Quantum energy of a crystal with the simple cubic structure at T = 1/4

An infinite crystal has lattice vectors (1, 0, 0), (0, 1, 0) and (0, 0, 1), with A of mass 1 at (0, 0, 0). Each pair along a unit vector n has energy ½κ(n·(u − u′))² in its displacements, with κ = 3 at distance 1 and κ = 2 at distance √2. With ħ and Boltzmann's constant 1, bound W, the excess of the quantum over the classical mean energy per mode.

Bounds are rounded outwards (lower ones down, upper ones up), and the gaps between them come from the printed numbers.

W is the mean of g = T(y coth y − 1), y = 2√x, over the eigenvalues x = ω² of D, the matrix of force constants. As a sum of 2Tx/(x + ν²) over Matsubara frequencies ν, g(x) has derivatives of alternating sign. Since (a − b)² ≤ 2a² + 2b² for each spring, x is at most twice the highest ω² of one atom with the rest clamped, so x ≤ 28.

Each site has six springs of 3 and twelve springs of 2, so its own block of D has eigenvalues 14, 14, 14 and it adds to tr D² 3×14² + 6×9 + 12×4 = 690.

For k = 0, 1, …, the moments mₖ = ⟨xᵏ⟩ begin 1, 14, 230, 4188, 81862, 1682564, 35875940, 786603384. The means of (28 − x)xᵏ begin 14, 162, 2252, 35402, 609572, 11235852.

A Gauss, Radau or Lobatto rule replaces the spectrum by a few weighted nodes with the same moments up to order K, fixing none, one or both ends of x's range as nodes. The others are the roots of a polynomial that is orthogonal under the weight which vanishes at those ends. The rule integrates a Hermite interpolant of g, whose remainder has one sign, so rules with a node at 0 give lower bounds and the others upper bounds.
K = 1: Lobatto gives (1/2) g(0) + (1/2) g(28), so W ≥ 1.197.
   Gauss gives g(14), so W ≤ 1.621.
K = 2: Radau gives (17/115) g(0) + (98/115) g(115/7), so W ≥ 1.513.
   Radau gives (98/115) g(81/7) + (17/115) g(28) ≈ 1.2364 + 0.3542, so W ≤ 1.591.
K = 3: Lobatto gives 0.08380 g(0) + 0.826572 g(1126/81) + 0.08963 g(28) ≈ 0 + 1.334268 + 0.214731, so W ≥ 1.548.
   Gauss, from the roots of 17x² − 484x + 2866, gives 0.5202 g(8.400) + 0.4798 g(20.07) ≈ 0.624 + 0.955, so W ≤ 1.579.
K = 4: Radau, from the roots of 1433x² − 45707x + 322229, gives 0.036995 g(0) + 0.6065683 g(10.51885) + 0.35644 g(21.377) ≈ 0 + 0.83200 + 0.73489, so W ≥ 1.5668.
   Radau, from the roots of 1321x² − 32701x + 165905, gives 0.3867 g(7.123) + 0.57158 g(17.632) + 0.04169 g(28) ≈ 0.4194 + 1.0572 + 0.0999, so W ≤ 1.5765.
K = 5: Lobatto, from the roots of 33181x² − 951268x + 5972727, gives 0.02533 g(0) + 0.5061 g(9.287) + 0.44329 g(19.382) + 0.025286 g(28) ≈ 0 + 0.64464 + 0.86497 + 0.06058, so W ≥ 1.5701.
   Gauss, from the roots of 11921x³ − 492594x² + 5879593x − 18942830, gives 0.20495 g(5.2073) + 0.55321 g(13.485) + 0.24184 g(22.629) ≈ 0.1827 + 0.8774 + 0.5148, so W ≤ 1.5749.
K = 6: Radau, from the roots of 1894283x³ − 88357967x² + 1255901934x − 5277433855, gives 0.01589 g(0) + 0.3441 g(7.619) + 0.4628 g(15.63) + 0.17717 g(23.397) ≈ 0 + 0.3889 + 0.7991 + 0.3842, so W ≥ 1.5722.
   Radau, from the roots of 2118187x³ − 78231533x² + 814617286x − 2198474585, gives 0.1349 g(4.201) + 0.52337 g(11.809) + 0.32720 g(20.924) + 0.01452 g(28) ≈ 0.10460 + 0.76842 + 0.66655 + 0.03479, so W ≤ 1.5744.

Gaps are relative to the last row's midpoint, W ≈ 1.57, and some odd K are skipped.
K | W ≥ | W ≤ | gap/W
6 | 1.5722 | 1.5744 | 0.14%
7 | 1.5729 | 1.5741 | 0.076%
8 | 1.57332 | 1.57389 | 0.036%
10 | 1.57359 | 1.57376 | 0.011%
12 | 1.573667 | 1.573714 | 0.0030%
These rules and 12 exact moments took 0.1 s. The Wigner–Kirkwood series begins 14/3 − 184/9 + 44672/315 − 5239168/4725 ≈ −982.8, with growing terms. At K = 8, knowing only x ≤ 56 gives W ≤ 1.57398, and having no ceiling W ≤ 1.57403, which multiply the gap by 1.2 and 1.2.

The derivatives of √x alternate too, so the K = 12 rules put the zero-point energy per mode at 1.82282 ≤ ⟨ω⟩/2 ≤ 1.82347.